Bose–Hubbard model on the sodalite net at filling 1

Each site of the infinite sodalite net (the corners and edges of space-filling truncated octahedra) holds any number of bosons, n = b†b. A site has 4 neighbours.
H = −Σ_⟨ij⟩ K_ij + Σ u_i, with K_ij = b_i†b_j + h.c. and u = 4n(n − 1).
Bound e, the lowest energy per site at mean density ⟨n⟩ = 1.

Bounds and percentage ranges are rounded outwards (lower ends down, upper ends up). Gaps and other percentages come from the printed numbers.

Anderson's bound writes H as a sum of overlapping cluster Hamiltonians h, each at least its lowest level. Single bonds need no chemical potential here. Each h conserves N = Σ n, so small N can be diagonalized (levels at or near the minimum are rounded down, to certified floors). For the tail of large N, h is bounded by a sum of one-site floors, since ±K_ij ≤ n_i + n_j.
A bond has h = −K₁₂ + ¼(u₁ + u₂). On |1, 1⟩, |2, 0⟩ (symmetrized) it is [0, −2; −2, 2]. For N = 0…2 the lowest levels are 0, −1, −1.2361. For whole n the floor is n² − 2n ≥ n − 2 on each end, so h ≥ N − 4, which is at least −1 from N = 3 on. So e ≥ 2 × (−1.2361) ≥ −2.473.

For the star of bonds around a site, let h be 0.6u − 1.01n at the centre, plus the mean of 0.4u + 0.11n − 2K over its 4 neighbours. For N = 0…9 the lowest levels are 0, −1.618, −2.209, −2.574, −2.7577, −2.7576, −2.548, −2.136, −1.532, −0.738. For whole n the floor is 2.4n² − 5.41n ≥ n − 4.01 on the centre and 0.4n² − 0.8725n ≥ n − 2.145 on each of 4 tips, so h ≥ N − 12.59, which is at least −2.59 from N = 10 on. The stars add up to H with u replaced by u − 0.9n, so e ≥ 0.9 − 2.7577 ≥ −1.858.

Trial states bound e from above. The best Gutzwiller product of one-site states that was found has probabilities P(0), P(1), … ≈ 0.197, 0.618, 0.174, 0.011, <0.001, … with |⟨b⟩| = 0.89. From its unrounded amplitudes, on-site energy 1.6731 and hopping −3.1847 give e ≤ −1.511. Products of clusters of 2 sites, holding 1/4 of the bonds, give −1.534. Those of 4 sites, holding 1/2 of the bonds, give −1.561.

In the table, a cluster's bonds first have equal weights within a class, each with its share of its ends. Then each u, n and bond gets its own weight. The chemical potential is optimized for every entry. Sectors up to the listed N are certified one by one, on symmetric states, which hold the lowest level by Perron–Frobenius. A double star is a bond and every bond that touches it. 'With all neighbours' adds every adjacent site, and all bonds among them. Gaps from the reweighted bounds to −1.561 are relative to T = 3.19, the size of the hopping energy in the cluster product.
clusters | sites | N ≤ | states in the largest sector | e ≥ (equal) | e ≥ (reweighted) | gap | seconds
bonds | 2 | 24 | 13 | −2.473 | −2.473 | 29% | 0.08
4-rings | 4 | 8 | 29 | −1.989 | −1.989 | 13% | 0.05
stars | 5 | 9 | 71 | −1.872 | −1.858 | 9.3% | 0.1
double stars | 8 | 17 | 11514 | −1.796 | −1.763 | 6.3% | 5
bonds with all neighbours | 8 | 17 | 58773 | −1.791 | −1.761 | 6.3% | 24

Once averaged over the lattice's symmetries, a state has the same ⟨n⟩, ⟨u⟩ and ⟨K⟩ throughout each class, and reweighting exploits that. The optimum of the equally weighted bonds with all neighbours has these uncertified averages:
part | averages | its best share of the class's u or K
α: 2 sites of degree 4 | ⟨n⟩ = 1.00, ⟨u⟩ = 1.55 | 0.67
β: 4 sites of degree 1 | ⟨n⟩ = 1.00, ⟨u⟩ = 1.32 | 0.18
γ: 2 sites of degree 2 | ⟨n⟩ = 1.00, ⟨u⟩ = 1.47 | 0.15
1 bond α–α | ⟨K⟩ = 1.55 | 0.27
4 bonds α–β | ⟨K⟩ = 1.65 | 0.44
2 bonds α–γ | ⟨K⟩ = 1.61 | 0.25
1 bond γ–γ | ⟨K⟩ = 1.69 | 0.04
After reweighting, ⟨u⟩ = 1.50 on sites and ⟨K⟩ = 1.63 on bonds. Leaving the weights of n, of u or of the bonds unoptimized gives −1.767, −1.785 or −1.784. With all weights free, also making equivalent sites agree on every P(n) up to n = 4 adds nothing visible. At the reweighted optimum (−1.761) the 8-site cluster has N = 8, and P(n) ≈ 0.180, 0.648, 0.164, 0.008, <0.001, … on a site of degree 4, against 0.193, 0.625, 0.172, 0.010, <0.001, … in the cluster product. Thus −1.761 ≤ e ≤ −1.561, and the Gutzwiller bound is too high by 1.5% to 7.9% of T.

With the hopping scaled by s, using reweighted stars:
s | e ≥ | Gutzwiller e ≤ | its largest |⟨b⟩|
1/4 | −0.085 | 0.000 | 0
1/2 | −0.438 | −0.165 | 0.67
3/4 | −1.073 | −0.759 | 0.83
5/4 | −2.714 | −2.337 | 0.92
3/2 | −3.609 | −3.205 | 0.94
2 | −5.462 | −5.014 | 0.96
As e is concave in s, the true hopping energy at s = 1 is at least (−5.462 + 1.561)/1 = −3.901 and at most (−1.561 + 0.438)/0.5 = −2.246.